The spin of six strongly repelling electrons on a seven-site cluster with 12 bonds

The seven sites have one orbital each, and the 12 bonds are 1–2–…–7, 1–3, 1–5, 2–5, 3–7, 4–6 and 4–7. The Hamiltonian is H = −t Σ hᵢⱼ + U Σ nᵢ↑nᵢ↓, where hᵢⱼ = Σσ (c†ᵢσ cⱼσ + h.c.) hops along a bond. Here t = 1, so energies are in units of t.

This finite Hubbard model holds six electrons, and E(S) is its lowest energy with total spin S. Which spin does the ground state have at large U, and from which U on can that be proved?

Each U that suffices for the proof is rounded up, as are bounds marked ≤. Ratios come from the printed numbers.

The one-electron levels are −3.48316, −1.54736, −0.61803, 0.85147, 1, 1.61803 and 2.17905. The fully polarized state fills the lowest six, for an energy of −2.1791 at any U. There is one hole, and the product of the matrix elements −t is negative around the loop through sites 1, 2 and 3, so Nagaoka's sign condition fails. Let T be the hopping, P project on states with no doubly occupied site, and Q = 1 − P. At U = ∞ only PTP is left.

S | multiplets in P | in Q | lowest of T | lowest of PTP
0 | 35 | 455 | −11.2971 | −3.0819
1 | 63 | 525 | −9.8276 | −2.8764
2 | 35 | 105 | −7.2802 | −2.6565
3 | 7 | 0 | −2.1791 | −2.1791

The singlet wins at U = ∞, and since that state feels no repulsion, its energy E* ≈ −3.0819 is an upper bound at every U. For another spin, let γ be the height of PTP above E*, and κ the depth of T below E*, so that Q(H − E*)Q ≥ U − κ. With B = QTP, the Schur complement shows that this spin lies above E* once U > κ + ‖B(PTP − E*)⁻¹B†‖, and more crudely once U > κ + ‖B‖²/γ. For S = 1 the crude value is about 6.7457 + 21.55/0.2055. Keeping all of QHQ gives the exact U at which the spin passes E*. Each value is rounded up and verified (0.3 s in all), and covers every larger U. S = 3 has no states in Q, and stays above E*.

S | κ | γ | ‖B‖² | U that suffices: crude | with the resolvent | with all of QHQ
1 | 6.7457 | 0.2055 | 21.55 | 112 | 106 | 97.6
2 | 4.1983 | 0.4254 | 14.62 | 38.6 | 35.1 | 29.9

So the ground state is a singlet for every U ≥ 97.6. The crude test asks for 1.15 times that, and the resolvent for 1.09 times. The singlet's own energy is lower at finite U, and an upper bound found at one U holds for all smaller U. Using it in place of E* extends the proof a step at a time.

from U | E(0) ≤ | first other spin to reach it | proved down to U
97.6 | −3.3270 | 1 | 44.5
44.5 | −3.6145 | 1 | 26.9
26.9 | −3.9515 | 1 | 18.2
18.2 | −4.3436 | 1 | 13.1
13.1 | −4.7912 | 1 | 9.65
9.65 | −5.3211 | 1 | 7.19
7.19 | −5.9389 | 1 | 5.31
5.31 | −6.6674 | 1 | 3.79

Together these prove S = 0 for all U ≥ 3.79, where we stop. Uncertified values of E(S) − E*, for the spins that depend on U, are:

U | S = 0 | S = 1 | S = 2
2 | −5.904 | −4.805 | −2.946
5 | −3.737 | −2.985 | −1.698
10 | −2.172 | −1.650 | −0.778
20 | −1.154 | −0.776 | −0.202
50 | −0.475 | −0.196 | 0.170
100 | −0.239 | 0.005 | 0.297
200 | −0.120 | 0.107 | 0.361

Other electron numbers N < 7 go the same way.

N | E* | other S | κ | γ | ‖B‖² | U with the resolvent | with all of QHQ
2 | −5.9172 (S = 0) | 1 | −0.8867 | 0.8867 | 0.00 | 0 | 0
3 | −6.4319 (S = 1/2) | 3/2 | −0.7834 | 0.7834 | 0.00 | 0 | 0
4 | −6.1095 (S = 0) | 1 | 3.0222 | 0.2521 | 16.71 | 63.2 | 57.7
4 | the same | 2 | −1.3124 | 1.3124 | 0.00 | 0 | 0
5 | −5.1169 (S = 1/2) | 3/2 | 3.1633 | 0.4784 | 15.70 | 31.6 | 26.1
5 | the same | 5/2 | −1.3198 | 1.3198 | 0.00 | 0 | 0